Choosing N-representability conditions beyond P, Q and G: 6 electrons in 7 orbitals of molecular silicon dioxide

Molecular silicon dioxide (O₂Si, SMILES O=[Si]=O, with its heavy atoms numbered from the left). It lies along z. Bond lengths in Å: O1–Si, Si–O3 1.49. We keep 6 electrons in 7 localized RHF/cc-pVDZ orbitals, and freeze the other 24. Filled in the mean field: 1 = πx(O1–Si), 2 = πy(O1–Si), 3 = πy(Si–O3). Empty: 4 = πx*(O1–Si–O3), 5 = πy*(O1–Si–O3), 6 = outer πy(O1–Si), 7 = outer πx(O1–Si). Outer orbitals lie beyond the valence shells.

H = Σ h_pq E_pq + ½ Σ (pq|rs)(E_pq E_rs − δ_qr E_ps), where E_pq = a_p†a_q + b_p†b_q, and a and b annihilate up and down electrons. Our bounds are for this finite model, defined by these rounded integrals, with h_pq = h_qp, (pq|rs) = (qp|rs) = (rs|pq) and all others zero. Repulsion integrals under 10 were replaced by their mean field. All energies are in millihartree.
h11 = −2726, h22 = −2729, h33 = −1967, h44 = −1820, h55 = −1788, h66 = −1377, h77 = −1368, h14 = −298, h17 = 379, h23 = 18, h25 = −291, h26 = 363, h35 = −1, h36 = −73, h47 = 252, h56 = 258
(11|11) = 653, (11|22) = 592, (11|33) = 196, (11|44) = 354, (11|55) = 335, (11|66) = 481, (11|77) = 560, (22|22) = 653, (22|33) = 198, (22|44) = 335, (22|55) = 354, (22|66) = 520, (22|77) = 516, (33|33) = 653, (33|44) = 335, (33|55) = 354, (33|66) = 290, (33|77) = 230, (44|44) = 367, (44|55) = 335, (44|66) = 332, (44|77) = 344, (55|55) = 367, (55|66) = 353, (55|77) = 324, (66|66) = 464, (66|77) = 445, (77|77) = 512
(12|12) = 30, (14|14) = 71, (16|16) = 12, (17|17) = 119, (25|25) = 71, (26|26) = 108, (27|27) = 14, (35|35) = 71, (36|36) = 35, (45|45) = 16, (47|47) = 67, (56|56) = 75, (67|67) = 19
(11|14) = 131, (11|17) = −134, (11|23) = −10, (11|25) = 114, (11|26) = −117, (11|35) = −31, (11|47) = −141, (11|56) = −124, (22|14) = 114, (22|17) = −122, (22|23) = −11, (22|25) = 131, (22|26) = −129, (22|35) = −34, (22|47) = −125, (22|56) = −141, (33|14) = −31, (33|23) = −11, (33|25) = −34, (33|35) = 131, (33|36) = 73, (33|47) = 61, (33|56) = 95, (44|17) = −33, (44|26) = −28, (44|36) = 11, (44|47) = −14, (44|56) = −10, (55|17) = −31, (55|26) = −29, (55|36) = 10, (55|47) = −15, (66|14) = 74, (66|17) = −97, (66|25) = 82, (66|26) = −100, (66|36) = 14, (66|47) = −80, (66|56) = −84, (77|14) = 102, (77|17) = −120, (77|25) = 91, (77|26) = −105, (77|35) = −18, (77|47) = −112, (77|56) = −97
(12|45) = 10, (12|67) = 21, (14|17) = −73, (14|25) = 58, (14|26) = −58, (14|47) = −53, (14|56) = −46, (16|27) = 13, (17|25) = −60, (17|26) = 87, (17|47) = 59, (17|56) = 48, (25|26) = −71, (25|47) = −47, (25|56) = −52, (26|47) = 48, (26|56) = 51, (35|36) = 45, (35|47) = 21, (35|56) = 32, (45|67) = 10, (47|56) = 59

How cheaply can we bound the energy E of the lowest singlet to within 0.2? The variational 2-RDM (two-electron reduced density matrix) lower bound, or bootstrap, is a semidefinite program. Its unknowns are the one- and two-body moments (expectation values), and it minimizes ⟨H⟩ under conditions that the true state meets. The moments that it finds, the minimizer, need not be those of any state. They can be taken real, and averaged over spin rotations and the changes of orbitals' signs that leave H unchanged. We start with the sum rules ⟨N⟩ = 6, ⟨E_pq N⟩ = 6⟨E_pq⟩ and ⟨S²⟩ = 0, and with ⟨O†O⟩ ≥ 0 for every O that removes two electrons (the P condition), adds two (Q) or moves one (G). At each step we try further conditions, going on to larger ones, up to a limit, if none gains much. We shortlist them by their results, and from that list keep the cheapest that meets the target, or else the cheapest that gains at least three quarters as much as the best.

For orbital 1, say, α1 = a1†a1, β1 = b1†b1, α1′ = 1 − α1, n1 = E11, m1 = 2 − n1, S1 is its spin, and z1 and s1 project on zero and single occupation. A configuration lists the number of electrons in each orbital. The upper bound comes from a trial state, here the lowest singlet eigenvector, at −9070.796. Its main configurations, with their weights rounded down, are 2220000 95.2%, 1121100 0.96%, 2200200 0.58%, 2020200 0.44%, 0222000 0.40%, 2020110 0.28%. Numbers are computed in floating point unless they are called proved. Proved bounds are rounded outwards. Unproved energies and gains can be off by 1 in their last digit, as we round them so that they add up. Working uses the printed numbers, an expectation value given without working uses the unrounded moments, and a 0 may be a small number rounded.

Step 1. P, Q and G give −9076.007, which leaves a gap of 5.211. We show a few of the moments, rounded, in units of 10⁻⁴. We mostly pick ones that differ a lot from the trial state's, or that a test below depends on.
moment | meaning | trial state | minimizer
m1m3 | holes in πx(O1–Si) times holes in πy(Si–O3) | 8 | 195
m2m3 | holes in πy(O1–Si) times holes in πy(Si–O3) | 5 | 189
m2n5 | holes in πy(O1–Si) times electrons in πy*(O1–Si–O3) | 400 | 582
m2n6 | holes in πy(O1–Si) times electrons in outer πy(O1–Si) | 169 | 230
m3n4 | holes in πy(Si–O3) times electrons in πx*(O1–Si–O3) | 6 | 220
E51E42 | electrons from πx(O1–Si) to πy*(O1–Si–O3) and from πy(O1–Si) to πx*(O1–Si–O3) | 990 | 1420
E61E72 | electrons from πx(O1–Si) to outer πy(O1–Si) and from πy(O1–Si) to outer πx(O1–Si) | 280 | 123
Against the trial state, the minimizer changes the terms of H that move no electrons by +6.39. Among the others, it saves most on moving two electrons from πx(O1–Si) and πy(O1–Si) to πx*(O1–Si–O3) and πy*(O1–Si–O3) (−3.56), then two electrons from πx(O1–Si) and πy(O1–Si) to outer πy(O1–Si) and outer πx(O1–Si) (−2.68), then a pair from πy(O1–Si) to outer πy(O1–Si) (−2.17).
With K = n4 + n5 + n6 + n7 electrons excited, ⟨K(K − 1)⟩/⟨K⟩ would be 1 for double excitations alone. It is 1.02 in the trial state and 1.70 in the minimizer, whose excitations come in larger bunches.

Erdahl's T1 condition is ⟨O†O + OO†⟩ ≥ 0 for any sum O of products of three annihilators. The three-body terms cancel. T2 is like T1, but for products of a creator followed by two annihilators. The negative eigenvalues of the whole T1 matrix, over spin orbitals, add up to −1210 in those units, with most weight on products of the orbitals 345 (13%), 126 (10%), 127 (8%) and 256 (7%). Those of T2 add up to −5547, led by 1†35 (3%), 3†25 (3%), 5†34 (3%) and 2†34 (3%).

To find the numbered tests, we scan thousands of simple inequalities at the minimizer, and pick a few that it breaks, favouring short ones with a large estimated gain. For contrast, we sometimes add one that it meets.

(1) An orbital that is empty or doubly occupied acts as a spin ½ (Anderson's pseudospin), which adding a pair flips. W = ¼[(n2 − 1)(n3 − 1) + (E23² + E32²)] is a product of the pseudospins of πy(O1–Si) and πy(Si–O3). It is ¼ or −¾ if neither is singly occupied, and otherwise 0. So W ≤ ¼(1 − s2).
⟨¼(1 − s2) − W⟩ = ⟨¼ m3 + ½ z2 − ¼ m2m3 − ½ E32²⟩ = ¼(204) + ½(126) − ¼(189) − ½(90) = 21.75, so it holds. The trial state gives 56.

(2) X = α5 + α6 − α2′ takes integer values, so X(X − 1) ≥ 0.
⟨½X(X − 1)⟩ = ⟨α2′ − α2′α5 − α2′α6 + α5α6⟩ = 226 − 183 − 66 + 6 = −17, which is impossible. The trial state gives 0.8.

T2′ extends T2 by letting each of its two squares add its own single annihilators, on any of the same orbitals, to O. Braces limit O to some orbitals. Three sets in braces give the orbitals for each of O's three factors. Doublet or quartet limits O to that spin. We can ask that a few orbitals have a positive reduced density matrix, with only the electron numbers and spins that the other orbitals can complete. Its higher moments are new unknowns, shared with any other condition on those orbitals. A triangle inequality says that the probabilities of an occupation pattern on three spin orbitals and of its opposite have a nonnegative sum. The Brillouin conditions are ⟨[H, E_pq]⟩ = 0, which holds in any eigenstate.
A condition's cost is its number of Lagrange multipliers: one for an equation or inequality, and r(r + 1)/2 for each spin block with r rows, which makes 3724 for P, Q and G. Its least eigenvalue is that of its matrix at the current minimizer, in the moments' units, with a row for each distinct product of operators. Its gain is the rise in the bound when we add it and solve again. A density matrix has a row for each allowed state. Higher moments are chosen to make the least eigenvalue as large as possible, even where kept conditions share them.
To search for good orbitals for a type of condition, we estimate the gains of many choices, solve with up to three of the most promising, and list the best. Other candidates may just take the orbitals of a numbered test. In all we solve with 14 conditions, and list 8.
condition | cost | least eigenvalue | gain
Brillouin conditions | 21 | – | 0.000
(2) for every choice of orbitals | 35 | – | 0.265
density matrix of {2,5,6} | 105 | −1.1 | 0.350
T2′ on {1}†{3}{2,5,6} | 142 | −7.6 | 0.034
T1 on {2,3,5,6} | 220 | −28 | 0.497
quartet T2 on {1,3,4,5}†{2,5,6}{3,5,6} | 300 | −25 | 0.560
doublet T2 on {1,4}†{3,5,6}{2,3,5,6} | 465 | −28 | 0.702
all triangle inequalities | 728 | −17 | 0.265
Nothing comes from the Brillouin conditions, since P, Q and G are the same in any orbitals, so that no rotation of the minimizer can lower its energy. We keep quartet T2 on {1,3,4,5}†{2,5,6}{3,5,6}, and the gap falls to 4.651.

Step 2.
moment | meaning | trial state | minimizer
z3 | πy(Si–O3) empty | 81 | 89
m1m3 | holes in πx(O1–Si) times holes in πy(Si–O3) | 8 | 223
m3n4 | holes in πy(Si–O3) times electrons in πx*(O1–Si–O3) | 6 | 213
S1·S3 | spin correlation of πx(O1–Si) and πy(Si–O3) | 0 | 27
E51E42 | electrons from πx(O1–Si) to πy*(O1–Si–O3) and from πy(O1–Si) to πx*(O1–Si–O3) | 990 | 1410
⟨K(K − 1)⟩/⟨K⟩ is 1.63, against 1.02 in the trial state.

The negative eigenvalues of T1 add up to −854, led by 345 (13%), 127 (10%), 126 (10%) and 125 (4%). Those of T2 add up to −4469, led by 1†34 (3%), 5†34 (3%), 3†12 (2%) and 1†35 (2%).

(3) The spin of πx(O1–Si) can couple to πy(Si–O3) only while that holds one electron, and S1·S3 is −¾ in a singlet and ¼ in a triplet. So S1·S3 ≤ ¼ s3.
⟨¼ s3 − S1·S3⟩ = ¼(27) − 27 = −20.25, which is impossible. The trial state gives 3.2.

(4) This tests the amplitude for moving two electrons from πx(O1–Si) and πy(O1–Si) to πx*(O1–Si–O3) and πy*(O1–Si–O3) with the T1 operators u = a3a4a5, v = a3a4a6 and w = a1a2a3, writing (u,v) for ⟨u†v + vu†⟩.
(u,u) = ⟨α3α4α5 + α3′α4′α5′⟩ = ⟨α3′ − α3′α4 − α3′α5 + α4α5⟩ = 103 − 62 − 89 + 78 = 30
(v,v) = ⟨α3α4α6 + α3′α4′α6′⟩ = ⟨α3′ − α3′α4 − α3′α6 + α4α6⟩ = 103 − 62 − 28 + 23 = 36
(w,w) = ⟨α1α2α3 + α1′α2′α3′⟩ = ⟨1 − α1′ − α2′ − α3′ + α1′α2′ + α1′α3′ + α2′α3′⟩ = 10000 − 221 − 228 − 103 + 55 + 65 + 30 = 9598
(u,v) = ⟨−a6†a5α3′ + a6†a5α4⟩ = −23 + (−6) = −29
(u,w) = ⟨a4†a5†a2a1⟩ = −596
(v,w) = ⟨a4†a6†a2a1⟩ = 201
For O = 18u + 7v + w, (O,O) = 324(30) + 49(36) + 9598 + 252(−29) + 36(−596) + 14(201) = −4868, which is impossible. The trial state gives 1897.

We solve with 25 conditions, and list 12.
condition | cost | least eigenvalue | gain
(3) alone | 1 | – | 0.034
(3) for every choice of orbitals | 42 | – | 0.034
T1 on {3}{1,4}{2,5,6} | 99 | −20 | 0.565
density matrix of {2,5,6} | 105 | −0.51 | 0.182
T2 on {1,4}†{3}{2,3,5,6} | 126 | −34 | 0.167
quartet T2 on {2,5,6}†{2,4,5,6}{3,4,5,6} | 465 | −10 | 0.194
doublet T2 on {1,4}†{2,3,5}{2,3,5,6} | 465 | −37 | 0.328
all triangle inequalities | 728 | −4.7 | 0.013
T1 on {1,2,4,5,7} | 875 | −22 | 0.446
density matrix of {2,3,5,6} | 902 | −0.67 | 1.023
T2′ on {1,4}†{2,3,5,6}{2,3,5,6} | 1068 | −37 | 0.356
T1 on {1,4,7}{2,3,5}{2,3,5,6} | 1206 | −33 | 1.739
The last addition has cut the gain of all triangle inequalities from 0.265 to 0.013. We keep T1 on {1,4,7}{2,3,5}{2,3,5,6}, and the gap falls to 2.912.

Step 3.
moment | meaning | trial state | minimizer
n4 | electrons in πx*(O1–Si–O3) | 259 | 324
m1m3 | holes in πx(O1–Si) times holes in πy(Si–O3) | 8 | 103
m3n4 | holes in πy(Si–O3) times electrons in πx*(O1–Si–O3) | 6 | 108
E41² | a pair from πx(O1–Si) to πx*(O1–Si–O3) | −1259 | −1482
E51E42 | electrons from πx(O1–Si) to πy*(O1–Si–O3) and from πy(O1–Si) to πx*(O1–Si–O3) | 990 | 1164
⟨K(K − 1)⟩/⟨K⟩ is 1.35, against 1.02 in the trial state.

The negative eigenvalues of T1 add up to −208, led by 134 (12%), 256 (9%), 147 (7%) and 114 (7%). Those of T2 add up to −1400, led by 5†14 (3%), 5†34 (2%), 4†14 (2%) and 2†14 (2%).

We solve with 22 conditions, and list 12.
condition | cost | least eigenvalue | gain
Brillouin conditions | 21 | – | 0.000
all triangle inequalities | 728 | −1.8 | 0.008
T1 on {1,2,4,5,7} | 875 | −4.5 | 0.097
density matrix of {2,3,5,6} | 902 | −0.31 | 0.639
T2′ on {4,5,6,7}†{1,2}{1,2,7} | 1068 | −4.5 | 0.319
T2 on {1,2,6,7}†{1,7}{4,6,7} | 1200 | −6.7 | 0.139
density matrices of {2,3,5,6} and {3,4,5,6} | 1804 | −0.42 | 0.766
T2′ on {4,5,6,7}†{1,2}{1,2,5,7} | 2040 | −5.0 | 0.468
T1 on {1,2,4,5,6,7} | 2695 | −9.7 | 0.351
T2′ on {1,2,3,4,5,6,7}†{1,2}{1,2,6} | 2716 | −4.2 | 0.427
T1 on {1,2,3}{1,2,4,5}{4,5,6,7} | 2724 | −8.0 | 0.079
all of T1 | 6958 | −12 | 0.610
We keep the density matrix of {2,3,5,6}, and the gap falls to 2.273.

Step 4.
moment | meaning | trial state | minimizer
n4 | electrons in πx*(O1–Si–O3) | 259 | 305
m1m3 | holes in πx(O1–Si) times holes in πy(Si–O3) | 8 | 91
m3n4 | holes in πy(Si–O3) times electrons in πx*(O1–Si–O3) | 6 | 77
E41² | a pair from πx(O1–Si) to πx*(O1–Si–O3) | −1259 | −1459
E61E72 | electrons from πx(O1–Si) to outer πy(O1–Si) and from πy(O1–Si) to outer πx(O1–Si) | 280 | 204
Against the trial state, the minimizer changes the terms of H that move no electrons by +4.36. Among the others, it saves most on moving a pair from πx(O1–Si) to πx*(O1–Si–O3) (−1.42), then two electrons from πx(O1–Si) and πy(O1–Si) to outer πy(O1–Si) and outer πx(O1–Si) (−1.17), then a pair from πx(O1–Si) to outer πx(O1–Si) (−0.99).
⟨K(K − 1)⟩/⟨K⟩ is 1.23, against 1.02 in the trial state.

The negative eigenvalues of T1 add up to −99, led by 114 (12%), 147 (9%), 117 (7%) and 127 (7%). Those of T2 add up to −853, led by 4†27 (3%), 7†14 (3%), 4†17 (2%) and 6†17 (2%).

Three-positivity is ⟨O†O⟩ ≥ 0 for every O with terms of degree one and three, with the three-body moments as new unknowns.
We solve with 10 conditions, and list 7.
condition | cost | least eigenvalue | gain
Brillouin conditions | 21 | – | 0.001
all triangle inequalities | 728 | 0 | 0.000
density matrix of {1,4,6,7} | 902 | −0.14 | 0.366
quartet T2 on {1,2,5,6,7}†{1,3,4,5,6,7}{2,3,4,5,6,7} | 5565 | −4.8 | 0.445
doublet T2 on {1,2,3,4,5,6,7}†{1,2,4}{1,2,4,7} | 5565 | −5.2 | 0.334
three-positivity on {1,4,6,7} | 5732 | −2.5 | 0.274
all of T1 | 6958 | −8.7 | 0.415
We keep the density matrix of {1,4,6,7}, and the gap falls to 1.907.

Step 5.
moment | meaning | trial state | minimizer
m1m3 | holes in πx(O1–Si) times holes in πy(Si–O3) | 8 | 89
m3n4 | holes in πy(Si–O3) times electrons in πx*(O1–Si–O3) | 6 | 85
n4n5 | electrons in πx*(O1–Si–O3) times electrons in πy*(O1–Si–O3) | 116 | 184
E41² | a pair from πx(O1–Si) to πx*(O1–Si–O3) | −1259 | −1455
E71E62 | electrons from πx(O1–Si) to outer πx(O1–Si) and from πy(O1–Si) to outer πy(O1–Si) | −924 | −976
⟨K(K − 1)⟩/⟨K⟩ is 1.20, against 1.02 in the trial state.

The negative eigenvalues of T2 add up to −664, led by 5†34 (3%), 5†24 (3%), 5†14 (3%) and 1†35 (3%).

We solve with 5 conditions, and list 4.
condition | cost | least eigenvalue | gain
quartet T2 on {1,2,5,6,7}†{1,3,4,5,6,7}{2,3,4,5,6,7} | 5565 | −4.1 | 0.183
three-positivity on {3,4,5,6} | 5732 | −9.0 | 0.125
quartet T2 on {2,3,4,5,6,7}†{1,3,4,5,6,7}{2,3,4,5,6,7} | 8001 | −5.3 | 0.249
T2′ on {1,2,3,4,5,6,7}†{1,2,5,7}{1,4,6,7} | 26341 | −11 | 0.893
We keep T2′ on {1,2,3,4,5,6,7}†{1,2,5,7}{1,4,6,7}, and the gap falls to 1.014.

Step 6.
moment | meaning | trial state | minimizer
n4 | electrons in πx*(O1–Si–O3) | 259 | 285
m1m3 | holes in πx(O1–Si) times holes in πy(Si–O3) | 8 | 43
m3n4 | holes in πy(Si–O3) times electrons in πx*(O1–Si–O3) | 6 | 46
E41² | a pair from πx(O1–Si) to πx*(O1–Si–O3) | −1259 | −1328
E61E72 | electrons from πx(O1–Si) to outer πy(O1–Si) and from πy(O1–Si) to outer πx(O1–Si) | 280 | 242

The negative eigenvalues of T2 add up to −187, led by 5†34 (6%), 3†35 (3%), 6†26 (3%) and 4†55 (3%).

condition | cost | least eigenvalue | gain
quartet T2 on {2,3,4,5,6,7}†{1,3,4,5,6,7}{2,3,4,5,6,7} | 8001 | −3.4 | 0.081
three-positivity on {1,2,5,6,7} | 21330 | −2.1 | 0.295
T2′ on {1,2,3,4,5,6,7}†{4,5,6,7}{2,3,4,5,6,7} | 33292 | −5.5 | 0.389
We keep three-positivity on {1,2,5,6,7}, and the gap falls to 0.719.

Step 7.
moment | meaning | trial state | minimizer
n4 | electrons in πx*(O1–Si–O3) | 259 | 280
m1m3 | holes in πx(O1–Si) times holes in πy(Si–O3) | 8 | 40
m3n4 | holes in πy(Si–O3) times electrons in πx*(O1–Si–O3) | 6 | 41
E41 | an electron from πx(O1–Si) to πx*(O1–Si–O3) | −417 | −442
E41² | a pair from πx(O1–Si) to πx*(O1–Si–O3) | −1259 | −1326
Against the trial state, the minimizer changes the terms of H that move no electrons by +1.82. Among the others, it saves most on moving a pair from πx(O1–Si) to πx*(O1–Si–O3) (−0.47), then an electron from πx(O1–Si) to πx*(O1–Si–O3) (−0.42), then a pair from πy(O1–Si) to πy*(O1–Si–O3) (−0.41).

The negative eigenvalues of T1 add up to −32, led by 114 (13%), 345 (10%), 356 (8%) and 235 (8%). Those of T2 add up to −195, led by 1†35 (8%), 5†34 (6%), 3†34 (4%) and 3†13 (4%).

condition | cost | least eigenvalue | gain
Brillouin conditions | 21 | – | 0.003
all of T1 | 6958 | −4.0 | 0.019
doublet T2 on {2,3,4,5,6,7}†{2,3,5}{2,3,4,5,6,7} | 13203 | −3.0 | 0.029
T2′ on {1,2,3,4,5,6,7}†{3,4,5,6,7}{2,3,4,5,6,7} | 39235 | −10 | 0.289
We keep T2′ on {1,2,3,4,5,6,7}†{3,4,5,6,7}{2,3,4,5,6,7}, and the gap falls to 0.430.

We stop here, as the conditions have grown too costly.

These seven additions cost 90216, and fall short of the target. Leaving out each addition in turn would lose 0.000, 0.043, 0.046, 0.005, 0.200, 0.100 and 0.289. For comparison, P, Q and G would leave 2.302 with all of T1 at a cost of 6958, or 0.172 with all of T2′ at a cost of 74781.

For the conditions that we kept, the Lagrange multipliers write H as a constant plus terms with nonnegative expectation values (a sum-of-squares certificate, too long to print). Rounding them and the trial state, checking in exact arithmetic and rounding the result outwards proves −9071.226 ≤ E ≤ −9070.795.
Evaluating the certificate in the trial state shows where the remaining gap is, rounded so as to add up: 0.008 in P, 0.001 in Q, 0.060 in G, 0.026 in T1 on {1,4,7}{2,3,5}{2,3,5,6}, 0.013 in the density matrix of {2,3,5,6}, 0.006 in the density matrix of {1,4,6,7}, 0.129 in T2′ on {1,2,3,4,5,6,7}†{1,2,5,7}{1,4,6,7}, 0.043 in three-positivity on {1,2,5,6,7} and 0.144 in T2′ on {1,2,3,4,5,6,7}†{3,4,5,6,7}{2,3,4,5,6,7}. The other condition has under 0.001.